Onsager's lower bound for Cf¹⁵⁺

The californium ion Cf¹⁵⁺ has 83 electrons and a fixed nucleus, with H = Σᵢ(−½∇ᵢ² − 98/rᵢ) + W (continuum, nonrelativistic, atomic units), where W sums 1/rᵢⱼ over 3403 pairs. Bound its lowest energy E by replacing W with a one-electron potential.

Bounds are rounded outwards (lower ones down, upper ones up). Gaps and percentages come from the printed numbers.

The Hartree–Fock determinant [Xe] 4f¹⁴ 5d¹⁰ 5f⁵ ⁶H° gives E ≤ −29754. Its repulsion, 10264, is a spherical Hartree energy of 10734 less X = 470 for exchange and self-interaction. Dropping W leaves hydrogenic shells with 2, 8, 18, 32 and 23 electrons, so E ≥ −98²(2/2 + 8/8 + 18/18 + 32/32 + 23/50) ≥ −42834.

Smear each electron into a unit cloud ∝ exp(−|x − xᵢ|²/s²). By Newton's theorem two clouds repel by at most 1/rᵢⱼ, and the 83 clouds minus any screening charge σ have positive Coulomb energy, a square that we drop. If σ is a sum of Gaussians with charges q and radii a,

W ≥ Σᵢu(rᵢ) − D,  u(r) = Σq erf(r/√(a² + s²))/r − 1/(√(2π)s),  D = ΣΣqq′/√(π(a² + a′²)).

The electrons are now independent, so E is at least the sum of the 83 lowest levels of −½∇² − 98/r + u, less D. One Gaussian, with q = 66.1, a = 0.19 and s = 0.051, makes u = 66.1 erf(r/√0.038701)/r − 1/(0.051√(2π)) and D = 66.1²/(0.19√(2π)) ≤ 9174.02. Sturm counts bound the levels from below, per electron: 1s² −4431.71, 2s² −842.87, 2p⁶ −839.06, 3s² −223.08, 3p⁶ −216.43, 3d¹⁰ −202.13, 4s² −78.07, 4p⁶ −73.17, 4d¹⁰ −62.65, 4f¹⁴ −45.02, 5s² −44.43, 5p⁶ −42.34, 5d¹⁰ −38.15, 5f⁵ −31.63, so E ≥ −22084.05 − 9174.02 ≥ −31259.

Mean radii run from 0.015 to 0.87, so let each electron take, at each r, the allowed s that makes u largest. Each row refits the parameters (the first four rows start from the later ones), and its gap is measured from −29754.

Gaussians in σ | total charge | allowed widths | E ≥ | gap | gap/X | seconds
1 | 66.1 | 0.051 | −31259 | 1505 | 3.20 | 1
4 | 82.7 | 0.04 | −30698 | 944 | 2.01 | 1
4 | 82.8 | 0.024, 0.082 | −30376 | 622 | 1.32 | 1
5 | 82.7 | 0.018, 0.045, 0.12 | −30296 | 542 | 1.15 | 2
1 | 65.2 | all | −30991 | 1237 | 2.63 | 0.7
2 | 77 | all | −30303 | 549 | 1.17 | 0.9
3 | 81.2 | all | −30223 | 469 | 0.998 | 2
4 | 82.8 | all | −30209 | 455 | 0.968 | 3
5 | 82.7 | all | −30208 | 454 | 0.966 | 4

Of the first row's gap, more Gaussians alone remove 37%, free widths alone 18%, and both 70%.

With the single width 0.04, (q, a) = (5, 0.047), (14.9, 0.092), (34.3, 0.24), (28.5, 0.63) gives D ≤ 10136.82 and, per electron, the lower bounds 1s² −4347.31, 2s² −789.45, 2p⁶ −777.63, 3s² −213.71, 3p⁶ −204.10, 3d¹⁰ −182.36, 4s² −68.66, 4p⁶ −63.69, 4d¹⁰ −53.40, 4f¹⁴ −38.40, 5s² −29.60, 5p⁶ −27.53, 5d¹⁰ −23.59, 6s² −19.08, 5f³ −18.75, so E ≥ −20560.67 − 10136.82 ≥ −30698.

The last row's (q, a) = (1.5, 0.014), (4.9, 0.038), (14.4, 0.094), (32.7, 0.24), (29.2, 0.6) gives D ≤ 10622.21 (the unrounded sum of self-energies near 64.1, 252, 880, 1777, 567 and cross terms near 205, 256, 230, 82.3, 785, 744, 269, 2061, 781, 1667). At a few radii, with one term for each Gaussian and the smeared electron's self-energy last, adding the terms as rounded:

r | best s | u(r) | screened charge 98 − ru
0.01 | 0.011 | 86 + 137 + 171 + 153 + 55 − 36 = 566 | 92.3
0.03 | 0.016 | 48 + 114 + 165 + 153 + 55 − 25 = 510 | 82.7
0.1 | 0.035 | 15.0 + 48.7 + 121.2 + 143.9 + 54.3 − 11.4 = 371.7 | 60.8
0.3 | 0.083 | 5.0 + 16.3 + 48.0 + 98.7 + 50.3 − 4.8 = 213.5 | 34.0
1 | 0.31 | 1.50 + 4.90 + 14.40 + 32.69 + 28.14 − 1.29 = 80.34 | 17.7

Its lowest levels, beside those of the bare nucleus:

subshell | electrons | −98²/2n² | level ≥ | running sum
1s | 2 | −4802 | −4251.78 | −8503.56
2s | 2 | −1201 | −761.50 | −10026.56
2p | 6 | −1201 | −740.69 | −14470.70
3s | 2 | −534 | −205.90 | −14882.50
3p | 6 | −534 | −195.15 | −16053.40
3d | 10 | −534 | −174.56 | −17799.00
4s | 2 | −300 | −62.33 | −17923.66
4p | 6 | −300 | −57.15 | −18266.56
4d | 10 | −300 | −47.31 | −18739.66
4f | 14 | −300 | −33.53 | −19209.08
5s | 2 | −192 | −21.97 | −19253.02
5p | 6 | −192 | −19.80 | −19371.82
5d | 10 | −192 | −15.85 | −19530.32
5f | 5 | −192 | −10.91 | −19584.87

So E ≥ −19584.87 − 10622.21 ≥ −30208, and the gap of 454 is 1.5% of the upper bound's size and 4.4% of the repulsion. Deleting each Gaussian in turn, without refitting, costs 62, 322, 1258, 2341 and 637.

Evaluating each step in the determinant splits the gap (uncertified):

source | first row | last row
smearing | 612 | 197
square: clouds about their spherical mean | 356 | 252
square: that mean minus σ | 451 | 1
the rest: orbital relaxation, mesh and rounding | 86 | 4

The hole energy, u minus the potential of σ, stands in for exchange. Per electron:

orbital | ⟨r⟩ | s there | exchange | hole energy | ratio
1s | 0.015 | 0.012 | −34.6 | −53.0 | 1.5
2s | 0.064 | 0.026 | −14.6 | −25.2 | 1.7
2p | 0.054 | 0.023 | −14.5 | −28.0 | 1.9
3s | 0.16 | 0.050 | −7.58 | −13.7 | 1.8
3p | 0.15 | 0.047 | −7.45 | −14.4 | 1.9
3d | 0.13 | 0.042 | −7.32 | −15.3 | 2.1
4s | 0.34 | 0.093 | −4.13 | −7.53 | 1.8
4p | 0.33 | 0.090 | −3.98 | −7.66 | 1.9
4d | 0.33 | 0.090 | −3.72 | −7.70 | 2.1
4f | 0.31 | 0.085 | −3.32 | −7.66 | 2.3
5s | 0.67 | 0.19 | −1.93 | −3.70 | 1.9
5p | 0.70 | 0.20 | −1.79 | −3.61 | 2.0
5d | 0.75 | 0.22 | −1.48 | −3.34 | 2.3
5f | 0.87 | 0.26 | −1.19 | −2.78 | 2.3

Summed over the determinant's electrons, hole energies overshoot exchange by 37, 102, 134, 129 and 41 in shells n = 1, 2, 3, 4 and 5. The gap is 45 times the 5f orbital's binding energy, 10.1, far too coarse for ionization energies.